Smearing bounds for an electron gas

Point charges Z fill space on a rigid background of charge density −3/(4πr_s³), with Coulomb forces, in Hartree units. We bound the ground-state energy per particle, ε, at r_s = 1, 2, 15 and 150.

Species | Fixed share | Z | Principal masses | Statistics
A | 1 | 1 | 1, 1, 5 | Fermi, four flavours

Bounds are rounded outwards (lower ones down, upper ones up) unless marked "about". Gaps come from the printed numbers.

Following Lieb and Narnhofer, smear each charge over a radius R, with a share Q(y) of it within yR. By Newton's theorem that lowers the repulsion, and with the self-energies Z²α/R added the electrostatic energy is positive. Here α = (1 + ∫₀¹Q²/y² dy)/2. The background costs ZβR²/(2r_s³) more, with β = ∫₀¹y² dQ. The best R = r_s∛(Zα/β) bounds the potential energy by −cZ^(5/3)/r_s, where c = (3/2)∛(α²β).

(a) The density ∝ (1 + 3y³)/y² has Q = (4/7)y + (3/7)y⁴, so Q²/y² = 16/49 + (24/49)y³ + (9/49)y⁶. Then 2α = 1 + 16/49 + 6/49 + 9/343 = 506/343, and β = 4/21 + 2/7 = 10/21. So ∛(α/β) = 1.157 and c ≤ 0.9563.

(b) The density ∝ y(1 + 5y)(1 − y⁵) has Q = (9/23)y⁴ + (36/23)y⁵ − (4/23)y⁹ − (18/23)y¹⁰, so Q²/y² = (81/529)y⁶ + (648/529)y⁷ + (1296/529)y⁸ − (72/529)y¹¹ − (612/529)y¹² − (1296/529)y¹³ + (16/529)y¹⁶ + (144/529)y¹⁷ + (324/529)y¹⁸. Then 2α = 1 + 81/3703 + 81/529 + 144/529 − 6/529 − 612/6877 − 648/3703 + 16/8993 + 8/529 + 324/10051 = 2712205/2221271, and β = 6/23 + 180/161 − 36/253 − 15/23 = 45/77. So ∛(α/β) = 1.015 and c ≤ 0.9026.

(c) The density ∝ (1 + 4y³)(1 − y⁴)/y² has Q = (10/13)y + (10/13)y⁴ − (2/13)y⁵ − (5/13)y⁸, so Q²/y² = 100/169 + (200/169)y³ − (40/169)y⁴ + (100/169)y⁶ − (140/169)y⁷ + (4/169)y⁸ − (100/169)y¹⁰ + (20/169)y¹¹ + (25/169)y¹⁴. Then 2α = 1 + 100/169 + 50/169 − 8/169 + 100/1183 − 35/338 + 4/1521 − 100/1859 + 5/507 + 5/507 = 419227/234234, and β = 10/39 + 20/39 − 10/91 − 4/13 = 32/91. So ∛(α/β) = 1.365 and c ≤ 0.9832.

The uniform ball has α = β = 3/5 and c = 9/10, the best of these. Ideal Fermi seas, with the masses' geometric mean, bound the kinetic energy by about 0.40707/r_s². From above, fermions take the best of a Fermi sea, a polarized one and a polarized determinant of Gaussians on a bcc lattice.

r_s | 1 | 2 | 15 | 150
ε ≥, (a) | −0.5493 | −0.3764 | −0.06195 | −0.006358
ε ≥, (b) | −0.4956 | −0.3496 | −0.05837 | −0.006000
ε ≥, (c) | −0.5762 | −0.3899 | −0.06374 | −0.006537
ε ≥, uniform balls | −0.4930 | −0.3483 | −0.05820 | −0.005982
ε ≤ | 0.0629 (sea) | −0.0703 (sea) | −0.03766 (crystal) | −0.005273 (crystal)
best gap/(0.9/r_s) | 62% | 62% | 34% | 12%